Three-index conditions on a few orbitals: NaCH₂, (5e, 8o)

The model geometry is planar C2v, with these bond lengths in Å: Na–C 2.25; each C–H 1.11. Angle: H1–C–H2 107°. H is the Coulomb Hamiltonian of 5 electrons in the 8 natural orbitals of a ²B₁ CASSCF/cc-pVDZ solution, with 7 inner orbitals (5 a₁, 1 b₁, 1 b₂) kept full. This finite model is defined by its integrals in double precision, and its lower bounds say nothing about the continuum.

Orbitals (C2v labels; main atomic weights; outer means beyond the valence shells):
1 (a₁): σ(C–H); H 1s 45%, C 2p 38%
2 (b₂): σ(C–H); C 2p 53%, H 1s 47%
3 (b₁): C 2pπ
4 (a₁): σ*(C–H); H 1s 52%, C 2s 24%
5 (b₂): σ*(C–H); H 1s 50%, C 2p 43%
6 (b₂): outer
7 (b₁): outer C p
8 (a₁): outer

The determinant Φ with occupations |22100000⟩ and unpaired spins up lies at −200.7906 hartree. E is H's lowest doublet eigenvalue, in millihartree (mEh) from there, and −E will be called the correlation energy. On which orbitals must T1 and T2′ be imposed to mend the DQG lower bound?

Energy bounds are rounded outwards (lower ones down, upper ones up). The gaps and percentages that follow come from the printed numbers.

⟨H⟩ is linear in the one- and two-electron density matrices (the moments), so its minimum under conditions that every state obeys is a lower bound, here certified in interval arithmetic. The minimizing moments are called the optimum. With annihilators a, occupations n = a†a and their total N, ⟨B†B⟩ ≥ 0 for any linear combination B of monomials aa (D), a†a† (Q) or a†a (G). For aaa (T1) or a†aa (T2), the three-electron terms cancel in ⟨B†B + BB†⟩ ≥ 0. T2′ is ⟨B†B + CC†⟩ ≥ 0, where C is of type a†aa and B adds single annihilators to it. With S_z = S = 1/2, the sum rules are ⟨X(N↑ − 3)⟩ = ⟨X(N↓ − 2)⟩ = ⟨XS₊⟩ = 0 for X = 1 or a†a.

Full CI (252 ²B₁ functions) gives a state Ψ with the leading weights |22100000⟩ 0.967, |11111000⟩ 0.0071, |02120000⟩ 0.0042, |20102000⟩ 0.0040, |12010010⟩ 0.0027, |21001010⟩ 0.0024 and occupations 1.971, 1.970, 0.993, 0.024, 0.020, 0.008, 0.007, 0.006. Ψ proves E ≤ −60.5576 and is numerically exact, so a lower bound's gap to that is its own slack. DQG gives E ≥ −65.03 in 0.5 s, a gap of 4.4724 mEh, or 7.4% of the correlation energy.

Restricted to k orbitals, T1 and T2′ are matrices with one row for each operator, or C(2k,3) + 2k C(2k,2) + 2k rows. The DQG optimum, with (uncertified) occupations 1.968, 1.968, 0.993, 0.025, 0.022, 0.009, 0.008, 0.007, violates them by over 10⁻⁵ on 1 of the 28 pairs, 16 of the 56 triples and 54 of the 70 quadruples of orbitals. An eigenvalue is the least value of a condition's mean square over B with coefficients of norm 1. Each line below adds the conditions on one of the most violated sets to DQG, or on all sets of a size at once, as separate matrices.
orbitals | rows | lowest eigenvalue | E ≥ | DQG gap closed
{4,6} | 32 | −0.00016 | −65.03 | 0%
{1,4,5} | 116 | −0.0013 | −64.99 | 0.9%
{2,5,6} | 116 | −0.0012 | −64.92 | 2.5%
{1,4,8} | 116 | −0.0011 | −64.97 | 1.3%
{1,3,4,7} | 288 | −0.0024 | −64.75 | 6.3%
{1,2,4,5} | 288 | −0.0022 | −64.73 | 6.7%
{1,4,5,8} | 288 | −0.0017 | −64.88 | 3.4%
{1,4,5,6} | 288 | −0.0017 | −64.91 | 2.7%
all pairs | 896 | – | −65.03 | 0%
all triples | 6496 | – | −64.80 | 5.1%

Now grow the best of those quadruples, 1, 2 [σ(C–H)] and 4, 5 [σ*(C–H)], by adding each time the orbital that exposes the lowest eigenvalue. The DQG optimum violates T1 on the set. Take B₁ = a₅↑a₁↓a₁↑, B₂ = a₄↑a₂↑a₁↓ and B₃ = a₅↑a₂↓a₂↑ (braces are anticommutators).
rounded mean of | Ψ | DQG
{B₁†, B₁} = n₁↑n₁↓n₅↑ + (1−n₁↑)(1−n₁↓)(1−n₅↑) = 1 − n₁↑ − n₁↓ − n₅↑ + n₁↑n₁↓ + n₁↑n₅↑ + n₁↓n₅↑ | 0.01136 | 0.01456
{B₂†, B₂} = n₁↓n₂↑n₄↑ + (1−n₁↓)(1−n₂↑)(1−n₄↑) | 0.00666 | 0.00463
{B₃†, B₃} = n₂↑n₂↓n₅↑ + (1−n₂↑)(1−n₂↓)(1−n₅↑) | 0.00402 | 0.00207
{B₁†, B₂} = −[n₁↓ + (1−n₁↓)]a†₁↑a†₅↑a₄↑a₂↑ = −a†₁↑a†₅↑a₄↑a₂↑ | −0.00700 | −0.00778
{B₁†, B₃} = [n₅↑ + (1−n₅↑)]a†₁↑a†₁↓a₂↓a₂↑ = a†₁↑a†₁↓a₂↓a₂↑ | 0.00513 | 0.00458
{B₂†, B₃} = −[n₂↑ + (1−n₂↑)]a†₁↓a†₄↑a₅↑a₂↓ = −a†₁↓a†₄↑a₅↑a₂↓ | −0.00272 | −0.00135
For B = B₁ + B₂ − B₃, the last column gives ⟨B†B + BB†⟩ = 0.01456 + 0.00463 + 0.00207 − 2×0.00778 − 2×0.00458 + 2×0.00135 = −0.00076, against 0.00322 in Ψ.
The DQG optimum violates T2′ on the set. Take B₁ = a†₄↓a₄↑a₂↑ and B₂ = a†₅↓a₄↑a₁↑.
rounded mean of | Ψ | DQG
{B₁†, B₁} = n₂↑n₄↑(1−n₄↓) + (1−n₂↑)(1−n₄↑)n₄↓ = n₄↓ + n₂↑n₄↑ − n₂↑n₄↓ − n₄↑n₄↓ | 0.0067 | 0.0049
{B₂†, B₂} = n₁↑n₄↑(1−n₅↓) + (1−n₁↑)(1−n₄↑)n₅↓ | 0.0032 | 0.0002
{B₁†, B₂} = −[n₄↑ + (1−n₄↑)]a†₂↑a†₅↓a₄↓a₁↑ = −a†₂↑a†₅↓a₄↓a₁↑ | −0.0027 | −0.0024
In the last column the cross term's size exceeds the Cauchy–Schwarz limit √(0.0049×0.0002) = 0.0010. For B = B₁ + 2B₂, ⟨B†B + BB†⟩ = 0.0049 + 4×0.0002 − 4×0.0024 = −0.0039, against 0.0087 in Ψ. With 288 rows on {1,2,4,5} (0.6 s), E ≥ −64.73: 6.7% of the DQG gap is closed.

Adding orbital 3, 6, 7 or 8 would expose an eigenvalue of −0.00062, −0.0017, −0.00026 or −0.0022, so 8 [outer] is next. The previous optimum violates T2′ on the enlarged set. Take B₁ = a†₄↓a₄↑a₂↑, B₂ = a†₅↓a₈↑a₁↑ and B₃ = a†₅↓a₄↑a₁↑, with {B₁†, B₂} = 0.
rounded mean of | Ψ | optimum
{B₁†, B₁} = n₂↑n₄↑(1−n₄↓) + (1−n₂↑)(1−n₄↑)n₄↓ = n₄↓ + n₂↑n₄↑ − n₂↑n₄↓ − n₄↑n₄↓ | 0.00673 | 0.00506
{B₂†, B₂} = n₁↑(1−n₅↓)n₈↑ + (1−n₁↑)n₅↓(1−n₈↑) | 0.00448 | 0.00376
{B₃†, B₃} = n₁↑n₄↑(1−n₅↓) + (1−n₁↑)(1−n₄↑)n₅↓ | 0.00321 | 0.00158
{B₁†, B₃} = −[n₄↑ + (1−n₄↑)]a†₂↑a†₅↓a₄↓a₁↑ = −a†₂↑a†₅↓a₄↓a₁↑ | −0.00272 | −0.00242
{B₂†, B₃} = [n₁↑(1−n₅↓) − (1−n₁↑)n₅↓]a†₈↑a₄↑ = (n₁↑ − n₅↓)a†₈↑a₄↑ | −0.00174 | −0.00157
For B = B₁ + B₂ + 2B₃, the last column gives ⟨B†B + BB†⟩ = 0.00506 + 0.00376 + 4×0.00158 − 4×0.00242 − 4×0.00157 = −0.00082, against 0.00621 in Ψ. With 580 rows on {1,2,4,5,8} (1 s), E ≥ −64.01: 23% of the DQG gap is closed.

Adding orbital 3, 6 or 7 would expose an eigenvalue of −0.00098, −0.0023 or −0.00047, so 6 [outer] is next. The previous optimum violates T2′ on the enlarged set. Take B₁ = a†₅↓a₆↓a₄↑, B₂ = a†₅↓a₈↓a₅↑ and B₃ = a†₆↑a₅↑a₄↑.
rounded mean of | Ψ | optimum
{B₁†, B₁} = n₄↑(1−n₅↓)n₆↓ + (1−n₄↑)n₅↓(1−n₆↓) = n₅↓ − n₄↑n₅↓ + n₄↑n₆↓ − n₅↓n₆↓ | 0.00661 | 0.00691
{B₂†, B₂} = n₅↑(1−n₅↓)n₈↓ + (1−n₅↑)n₅↓(1−n₈↓) | 0.00525 | 0.00528
{B₃†, B₃} = n₄↑n₅↑(1−n₆↑) + (1−n₄↑)(1−n₅↑)n₆↑ | 0.00383 | 0.00164
{B₁†, B₂} = [(1−n₅↓) + n₅↓]a†₄↑a†₆↓a₈↓a₅↑ = a†₄↑a†₆↓a₈↓a₅↑ | 0.00009 | 0.00003
{B₁†, B₃} = [n₄↑ + (1−n₄↑)]a†₆↑a†₆↓a₅↓a₅↑ = a†₆↑a†₆↓a₅↓a₅↑ | 0.00286 | 0.00354
{B₂†, B₃} = −[n₅↑ + (1−n₅↑)]a†₆↑a†₈↓a₅↓a₄↑ = −a†₆↑a†₈↓a₅↓a₄↑ | 0.00186 | 0.00193
For B = B₁ + B₂ − 2B₃, the last column gives ⟨B†B + BB†⟩ = 0.00691 + 0.00528 + 4×0.00164 + 2×0.00003 − 4×0.00354 − 4×0.00193 = −0.00307, against 0.00848 in Ψ. With 1,024 rows on {1,2,4,5,6,8} (2.9 s), E ≥ −62.259: 62% of the DQG gap is closed.

Adding orbital 3 or 7 would expose an eigenvalue of −0.00099 or −0.00067, so 3 [C 2pπ] is next. The previous optimum violates T2′ on the enlarged set. Take B₁ = a†₁↑a₅↓a₃↓, B₂ = a†₂↑a₄↓a₃↓ and B₃ = a†₅↑a₃↓a₁↓.
rounded mean of | Ψ | optimum
{B₁†, B₁} = (1−n₁↑)n₃↓n₅↓ + n₁↑(1−n₃↓)(1−n₅↓) = n₁↑ − n₁↑n₃↓ − n₁↑n₅↓ + n₃↓n₅↓ | 0.97825 | 0.97753
{B₂†, B₂} = (1−n₂↑)n₃↓n₄↓ + n₂↑(1−n₃↓)(1−n₄↓) | 0.97596 | 0.97533
{B₃†, B₃} = n₁↓n₃↓(1−n₅↑) + (1−n₁↓)(1−n₃↓)n₅↑ | 0.00295 | 0.00271
{B₁†, B₂} = −[n₃↓ + (1−n₃↓)]a†₂↑a†₅↓a₄↓a₁↑ = −a†₂↑a†₅↓a₄↓a₁↑ | −0.00272 | −0.00289
{B₁†, B₃} = [n₃↓ + (1−n₃↓)]a†₅↑a†₅↓a₁↓a₁↑ = a†₅↑a†₅↓a₁↓a₁↑ | −0.02204 | −0.02205
{B₂†, B₃} = [n₃↓ + (1−n₃↓)]a†₄↓a†₅↑a₂↑a₁↓ = a†₄↓a†₅↑a₂↑a₁↓ | 0.04731 | 0.04801
For B = B₁ − 2B₂ + 37B₃, the last column gives ⟨B†B + BB†⟩ = 0.97753 + 4×0.97533 + 1369×0.00271 + 4×0.00289 − 74×0.02205 − 148×0.04801 = −0.13678, against 0.29868 in Ψ. With 1,652 rows on {1,2,3,4,5,6,8} (3.8 s), E ≥ −61.830: 72% of the DQG gap is closed.

Orbital 7 [outer C p] comes last. The previous optimum violates T1 on the enlarged set. Take B₁ = a₄↑a₃↑a₂↑ and B₂ = a₇↑a₂↑a₁↑.
rounded mean of | Ψ | optimum
{B₁†, B₁} = n₂↑n₃↑n₄↑ + (1−n₂↑)(1−n₃↑)(1−n₄↑) = 1 − n₂↑ − n₃↑ − n₄↑ + n₂↑n₃↑ + n₂↑n₄↑ + n₃↑n₄↑ | 0.00797 | 0.00832
{B₂†, B₂} = n₁↑n₂↑n₇↑ + (1−n₁↑)(1−n₂↑)(1−n₇↑) | 0.00457 | 0.00357
{B₁†, B₂} = −[n₂↑ + (1−n₂↑)]a†₃↑a†₄↑a₇↑a₁↑ = −a†₃↑a†₄↑a₇↑a₁↑ | 0.00554 | 0.00585
In the last column the cross term's size exceeds the Cauchy–Schwarz limit √(0.00832×0.00357) = 0.00545. For B = 2B₁ − 3B₂, ⟨B†B + BB†⟩ = 4×0.00832 + 9×0.00357 − 12×0.00585 = −0.00479, against 0.00653 in Ψ.
The previous optimum violates T2′ on the enlarged set. Take B₁ = a†₁↓a₇↓a₇↑, B₂ = a†₁↓a₇↑a₃↓ and B₃ = a†₄↑a₇↑a₃↑.
rounded mean of | Ψ | optimum
{B₁†, B₁} = (1−n₁↓)n₇↑n₇↓ + n₁↓(1−n₇↑)(1−n₇↓) = n₁↓ − n₁↓n₇↑ − n₁↓n₇↓ + n₇↑n₇↓ | 0.9803 | 0.9804
{B₂†, B₂} = (1−n₁↓)n₃↓n₇↑ + n₁↓(1−n₃↓)(1−n₇↑) | 0.9801 | 0.9800
{B₃†, B₃} = n₃↑(1−n₄↑)n₇↑ + (1−n₃↑)n₄↑(1−n₇↑) | 0.0013 | 0.0008
{B₁†, B₂} = −[(1−n₁↓)n₇↑ − n₁↓(1−n₇↑)]a†₇↓a₃↓ = (n₁↓ − n₇↑)a†₇↓a₃↓ | 0.0000 | −0.0004
{B₁†, B₃} = [n₇↑ + (1−n₇↑)]a†₄↑a†₇↓a₃↑a₁↓ = a†₄↑a†₇↓a₃↑a₁↓ | 0.0155 | 0.0193
{B₂†, B₃} = [n₇↑ + (1−n₇↑)]a†₃↓a†₄↑a₃↑a₁↓ = a†₃↓a†₄↑a₃↑a₁↓ | −0.0279 | −0.0281
For B = B₁ − B₂ − 31B₃, the last column gives ⟨B†B + BB†⟩ = 0.9804 + 0.9800 + 961×0.0008 + 2×0.0004 − 62×0.0193 − 62×0.0281 = −0.2088, against 0.5189 in Ψ. With 2,496 rows on {1,2,3,4,5,6,7,8} (7.9 s), E ≥ −60.6468: 98% of the DQG gap is closed, and 0.0892 mEh (0.15% of the correlation energy) is left.

So 6 of the 8 orbitals, with 41% of the rows, bring 63% of what all 8 gain.